Beyond T2 with three-electron density matrices: peroxynitrous acid (HOONO), (6e, 6o)

The model geometry is planar Cs, with these bond lengths in Å: O1–O2 1.42; N–O2 1.36; N–O3 1.17; O1–H 0.97. Angles: N–O2–O1 112°, O3–N–O2 116°, H–O1–O2 98°. Dihedrals: O3–N–O2–O1 0°, N–O2–O1–H 180°. H is the Coulomb Hamiltonian of 6 electrons in the 6 natural orbitals of a ¹A′ CASSCF/cc-pVDZ solution, with 13 inner orbitals (11 a′, 2 a″) kept full. This finite model is defined by its integrals in double precision, and its lower bounds say nothing about the continuum.

Orbitals (Cs labels; main atomic weights):
1 (a′): σ(N–O2); O2 2p 55%, N 2p 35%
2 (a′): σ(O1–O2); O1/O2 2p 97%
3 (a″): π(N–O3); O3 2p 60%, N 2p 37%
4 (a″): π*(N–O3); N 2p 54%, O3 2p 39%
5 (a′): σ*(O1–O2); O1 2p 45%, O2 2p 38%
6 (a′): σ*(N–O2); N 2p 41%, O2 2p 32%

The determinant Φ with occupations |222000⟩ lies at −279.4147 hartree. E is H's lowest singlet eigenvalue, in millihartree (mEh) from there, and −E will be called the correlation energy. How much of the gap that the two-electron conditions leave do the four three-electron conditions close, and which of them matter?

Energy bounds are rounded outwards (lower ones down, upper ones up). The gaps and percentages that follow come from the printed numbers.

⟨H⟩ is linear in the one- and two-electron density matrices (the moments), so its minimum under conditions that every state obeys is a lower bound, here certified in interval arithmetic. The minimizing moments are called the optimum. With annihilators a, occupations n = a†a and their total N, ⟨B†B⟩ ≥ 0 for any linear combination B of monomials aa (D), a†a† (Q) or a†a (G). For aaa (T1) or a†aa (T2), the three-electron terms cancel in ⟨B†B + BB†⟩ ≥ 0. The moments are spin-invariant, and obey the sum rules ⟨X(N − 6)⟩ = ⟨XS_z⟩ = 0 for X = 1 or a†a.

Full CI (95 ¹A′ functions) gives a state Ψ with the leading weights |222000⟩ 0.910, |220200⟩ 0.044, |202020⟩ 0.026, |022002⟩ 0.011, |112011⟩ 0.0032, |200220⟩ 0.0013. Ψ proves E ≤ −121.8018 and is numerically exact, so a lower bound's gap to that is its own slack. With two-electron moments alone:
conditions | E ≥ | gap | gap over −E | seconds
DQG | −125.96 | 4.1582 | 3.4% | 0.09
DQG+T1 | −122.909 | 1.1072 | 0.91% | 0.2
DQG+T1+T2 | −121.9770 | 0.1752 | 0.14% | 0.9

T1 and T2 each ask only that a sum of two squares be positive. With three-electron moments as further unknowns, each square can be held positive alone: ⟨B†B⟩ ≥ 0 for B of type aaa (D3) and a†a†a† (Q3), which add up to T1, and a†aa (E3) and a†a†a (F3), which add up to T2. The sum rules, now also with X = a†a†aa, tie the 20 electron triples to the 15 pairs. The unknowns grow from 204 to 1,579, and the new conditions are matrices of these sizes, by spatial symmetry.
operators | a′ | a″
D3, Q3, spin 1/2 | 36 | 34
D3, Q3, spin 3/2 | 8 | 12
E3, F3, spin 1/2 | 112 | 104
E3, F3, spin 3/2 | 44 | 46

Each line below adds some of them to DQG+T1+T2. An eigenvalue is the least value of a condition's mean square over B with coefficients of norm 1, and the last column has those below −10⁻⁵ of the conditions left out, at the optimum found. That optimum is uncertified. Its three-electron moments do not enter ⟨H⟩ and need not be unique, so one violated inequality can sometimes be mended at no cost, even where the whole condition cannot.
added | E ≥ | gap over −E | share of the DQG+T1+T2 gap closed | seconds | eigenvalues
D3 and Q3 | −121.9770 | 0.14% | 0% | 5.7 | E3 −0.0013, F3 −0.0020
E3 | −121.8073 | 0.0045% | 97% | 7.8 | Q3 −0.00043, F3 −0.00055
F3 | −121.8077 | 0.0048% | 97% | 6.1 | D3 −0.00043, E3 −0.00061
E3 and F3 | −121.8034 | 0.0013% | 99.1% | 9.6 | –
all four | −121.8034 | 0.0013% | 99.1% | 10 | –

With D3 and Q3, the optimum violates F3, for example on orbitals 1 [σ(N–O2)], 2 [σ(O1–O2)], 3 [π(N–O3)], 5 [σ*(O1–O2)] and 6 [σ*(N–O2)]. Take B₁ = a†₁↑a†₂↓a₆↓ and B₂ = a†₃↑a†₅↓a₃↓.
rounded mean of | Ψ | optimum
B₁†B₁ = (1−n₁↑)(1−n₂↓)n₆↓ = n₆↓ − n₁↑n₆↓ − n₂↓n₆↓ + n₁↑n₂↓n₆↓ | 0.00095 | 0.00086
B₂†B₂ = (1−n₃↑)n₃↓(1−n₅↓) | 0.00035 | 0.00038
B₁†B₂ = a†₆↓a₂↓a₁↑a†₃↑a†₅↓a₃↓ = a†₃↑a†₅↓a†₆↓a₃↓a₂↓a₁↑ | −0.00001 | −0.00097
In the last column the cross term's size exceeds the Cauchy–Schwarz limit √(0.00086×0.00038) = 0.00057. For B = B₁ + B₂, ⟨B†B⟩ = 0.00086 + 0.00038 − 2×0.00097 = −0.00070, against 0.00128 in Ψ. T2 lets this pass, because the optimum's ⟨BB†⟩ is about 0.96, which makes up for it. Imposing this 2×2 block alone gains next to nothing.

With E3, the optimum violates F3, for example on orbitals 1 [σ(N–O2)], 3 [π(N–O3)], 4 [π*(N–O3)] and 5 [σ*(O1–O2)]. Take B₁ = a†₄↑a†₄↓a₅↓, B₂ = a†₃↑a†₃↓a₅↓ and B₃ = a†₁↑a†₁↓a₅↓.
rounded mean of | Ψ | optimum
B₁†B₁ = (1−n₄↑)(1−n₄↓)n₅↓ = n₅↓ − n₄↑n₅↓ − n₄↓n₅↓ + n₄↑n₄↓n₅↓ | 0.02884 | 0.02883
B₂†B₂ = (1−n₃↑)(1−n₃↓)n₅↓ | 0.00142 | 0.00141
B₃†B₃ = (1−n₁↑)(1−n₁↓)n₅↓ | 0.00127 | 0.00127
B₁†B₂ = n₅↓a†₃↑a†₃↓a₄↓a₄↑ | −0.00637 | −0.00633
B₁†B₃ = n₅↓a†₁↑a†₁↓a₄↓a₄↑ | −0.00010 | −0.00002
B₂†B₃ = n₅↓a†₁↑a†₁↓a₃↓a₃↑ | 0.00004 | −0.00031
For B = B₁ + 5B₂ + B₃, the last column gives ⟨B†B⟩ = 0.02883 + 25×0.00141 + 0.00127 − 10×0.00633 − 2×0.00002 − 10×0.00031 = −0.00109, against 0.00211 in Ψ. T2 lets this pass, because the optimum's ⟨BB†⟩ is about 22, which makes up for it. Imposing this 3×3 block alone gains next to nothing.

With F3, the optimum violates E3, for example on orbitals 1 [σ(N–O2)], 3 [π(N–O3)], 4 [π*(N–O3)], 5 [σ*(O1–O2)] and 6 [σ*(N–O2)]. Take B₁ = a†₆↓a₃↓a₃↑, B₂ = a†₆↓a₄↓a₄↑ and B₃ = a†₁↓a₅↓a₅↑.
rounded mean of | Ψ | optimum
B₁†B₁ = n₃↑n₃↓(1−n₆↓) = n₃↑n₃↓ − n₃↑n₃↓n₆↓ | 0.93883 | 0.93882
B₂†B₂ = n₄↑n₄↓(1−n₆↓) | 0.04494 | 0.04495
B₃†B₃ = (1−n₁↓)n₅↑n₅↓ | 0.00082 | 0.00082
B₁†B₂ = (1−n₆↓)a†₃↑a†₃↓a₄↓a₄↑ | −0.20529 | −0.20532
B₁†B₃ = a†₃↑a†₃↓a₆↓a†₁↓a₅↓a₅↑ = −a†₁↓a†₃↑a†₃↓a₆↓a₅↓a₅↑ | 0.00004 | −0.00004
B₂†B₃ = a†₄↑a†₄↓a₆↓a†₁↓a₅↓a₅↑ = −a†₁↓a†₄↑a†₄↓a₆↓a₅↓a₅↑ | 0.00000 | 0.00040
For B = 2B₁ + 9B₂ − 4B₃, the last column gives ⟨B†B⟩ = 4×0.93882 + 81×0.04495 + 16×0.00082 − 36×0.20532 + 16×0.00004 − 72×0.00040 = −0.01033, against 0.01750 in Ψ. T2 lets this pass, because the optimum's ⟨BB†⟩ is about 16, which makes up for it. Imposing this 3×3 block alone gains next to nothing.

The optima can be compared with Ψ. In this selection, n with no arrow counts both spins.
rounded mean of | Ψ | all four | DQG+T1+T2 | DQG
n₁ | 1.969 | 1.969 | 1.968 | 1.965
n₂ | 1.939 | 1.939 | 1.939 | 1.937
n₃ | 1.908 | 1.908 | 1.908 | 1.906
n₄ | 0.092 | 0.092 | 0.092 | 0.095
n₅ | 0.061 | 0.061 | 0.061 | 0.063
n₆ | 0.031 | 0.031 | 0.031 | 0.034
a†₄↑a†₄↓a₃↓a₃↑ | −0.208 | −0.208 | −0.208 | −0.209
a†₅↑a†₅↓a₂↓a₂↑ | −0.163 | −0.163 | −0.163 | −0.165
a†₆↑a†₆↓a₁↓a₁↑ | −0.109 | −0.109 | −0.109 | −0.113

So −121.8034 ≤ E ≤ −121.8018. The three-electron conditions divide the gap by about 0.1752/0.0016 = 110, for 11 times the run time.